Ground-state bootstrap of two planar rotors with ferromagnetic coupling

The angles φⱼ have period 2π, and nⱼ = −i ∂/∂φⱼ has no cut-off. H = n₁² + n₂² + V, with
  V = −3 cos(φ₁ − φ₂) + 2 cos 3φ₁ + 2 cos 3φ₂.
Bound the ground energy E₀ on both sides.

Bounds are rounded outwards (lower ones down, upper ones up). Gaps and growth factors come from the printed numbers.

The ground state is invariant under (φ₁, φ₂) → (−φ₁, −φ₂) and (φ₁, φ₂) → (φ₂, φ₁). For an angle θ, write i[H, θ] = 2κm with [θ, m] = i, and V′ = i[m, V]. The stationarity of m sin tθ is the recursion 2κt⟨m cos tθ m⟩ = ⟨V′ sin tθ⟩ − ½κt³⟨cos tθ⟩. For instance, at t = 1:
  θ = 3φ₁: κ = 9, m = (1/3)n₁, V′ = sin(φ₁ − φ₂) − 2 sin 3φ₁
    ⟨m cos θ m⟩ = (−2 − 9⟨cos 3φ₁⟩ + ⟨cos(2φ₁ + φ₂)⟩ − ⟨cos(4φ₁ − φ₂)⟩ + 2⟨cos 6φ₁⟩)/36
  θ = φ₁ − φ₂: κ = 2, m = 0.5n₁ − 0.5n₂, V′ = 3 sin(φ₁ − φ₂) − 3 sin 3φ₁ + 3 sin 3φ₂
    ⟨m cos θ m⟩ = 0.375 − 0.25⟨cos(φ₁ − φ₂)⟩ − 0.375⟨cos(2φ₁ + φ₂)⟩ − 0.375⟨cos(φ₁ + 2φ₂)⟩ − 0.375⟨cos(2φ₁ − 2φ₂)⟩ + 0.375⟨cos(4φ₁ − φ₂)⟩ + 0.375⟨cos(φ₁ − 4φ₂)⟩

For a real periodic F, H is the local energy ε = (H exp F)/exp F plus a positive form in the operators ∂ⱼ − ∂ⱼF. Take
  F = 0.4 cos(φ₁ − φ₂) − 0.2 cos 3φ₁ − 0.2 cos 3φ₂
  ∂₁F = −0.4 sin(φ₁ − φ₂) + 0.6 sin 3φ₁
  ∂₂F = 0.4 sin(φ₁ − φ₂) + 0.6 sin 3φ₂
  ε = −0.52 − 2.2 cos(φ₁ − φ₂) + 0.2 cos 3φ₁ + 0.24 cos(2φ₁ + φ₂) + 0.24 cos(φ₁ + 2φ₂) + 0.2 cos 3φ₂ + 0.16 cos(2φ₁ − 2φ₂) − 0.24 cos(4φ₁ − φ₂) − 0.24 cos(φ₁ − 4φ₂) + 0.18 cos 6φ₁ + 0.18 cos 6φ₂
A sum of squares proves ε ≥ −3.2, so E₀ ≥ −3.2. With more harmonics,
  F = 0.89 cos(φ₁ − φ₂) − 0.15 cos 3φ₁ − 0.09 cos(2φ₁ + φ₂) − 0.09 cos(φ₁ + 2φ₂) − 0.15 cos 3φ₂ + 0.02 cos(4φ₁ − φ₂) + 0.02 cos(φ₁ − 4φ₂)
  ε = −1.0419 − 1.3424 cos(φ₁ − φ₂) + 0.4809 cos 3φ₁ + 0.0306 cos(2φ₁ + φ₂) + 0.0306 cos(φ₁ + 2φ₂) + 0.4809 cos 3φ₂ + 0.7363 cos(2φ₁ − 2φ₂) − 0.0605 cos(4φ₁ − φ₂) − 0.0605 cos(φ₁ − 4φ₂) + 0.08865 cos 6φ₁ + 0.0774 cos(5φ₁ + φ₂) + 0.06975 cos(4φ₁ + 2φ₂) + 0.0292 cos(3φ₁ + 3φ₂) + 0.0072 cos(3φ₁ − 3φ₂) + 0.06975 cos(2φ₁ + 4φ₂) + 0.0774 cos(φ₁ + 5φ₂) + 0.08865 cos 6φ₂ + 0.089 cos(5φ₁ − 2φ₂) + 0.089 cos(2φ₁ − 5φ₂) − 0.036 cos(7φ₁ − φ₂) − 0.018 cos(4φ₁ − 4φ₂) − 0.036 cos(φ₁ − 7φ₂) + 0.0034 cos(8φ₁ − 2φ₂) + 0.0032 cos(5φ₁ − 5φ₂) + 0.0034 cos(2φ₁ − 8φ₂)
Now ε ≥ −2.51, so E₀ ≥ −2.51.

At level L, an operator O combines products of up to L of V's exponentials, and of up to L − 1 with one nⱼ. Every state has ⟨O†O⟩ ≥ 0, and the ground state is stationary and has ⟨O†[H, O]⟩ ≥ 0 too. The least and greatest ⟨H⟩ that they allow bound E₀, by exactly checked semidefinite duals. The gap is from the lower bound to the best trial energy, relative to the energy gained from V, −E₀ ≈ 2.00.

L | operators | lower, from ⟨O†O⟩ alone | lower | upper | gap | seconds
1 | 9 | −2.92 | −2.44 | none | 0.22 | 0.1
2 | 39 | −2.022 | −2.0080 | 2.01 | 0.0023 | 0.3
3 | 105 | −2.00404 | −2.00338139 | −0.64 | 2.2×10⁻⁷ | 3

Trial states give E₀ ≤ −1.74 (a product state) and E₀ ≤ −2.00338095 (all |nⱼ| ≤ 15). With constraints left out at level 2:

restriction | lower | distance from the best trial energy grows by
no exponential multiplies an nⱼ | −2.053 | ×11
only multiples of one term's angle | −2.065 | ×13
⟨O†[H, O]⟩ ≥ 0 only at level 1, stationarity kept | −2.018 | ×3.2
no new operator uses 3φ₁ or 3φ₂ | −2.27 | ×58
no new operator uses φ₁ − φ₂ | −2.16 | ×34

The constraints bound other means too. The last two columns are uncertified.

mean of | certified at level 2, with ⟨H⟩ ≤ the trial energy | an optimum of ⟨O†O⟩ ≥ 0 at level 1 | product state
cos(φ₁ − φ₂) | [0.741, 0.764] | 0.77 | 0.74
cos 3φ₁ | [−0.303, −0.274] | −0.44 | −0.34
n₁² | [0.667, 0.743] | 0.59 | 0.92
n₁n₂ | [−0.288, −0.255] | −0.15 | 0 within 10⁻⁴

Second-order perturbation theory gives −2.694, which is provably too low. The harmonic approximation min V + ½Σω, with min V ≈ −7 and ω ≈ 6, 6.93, gives −0.535, which is provably too high.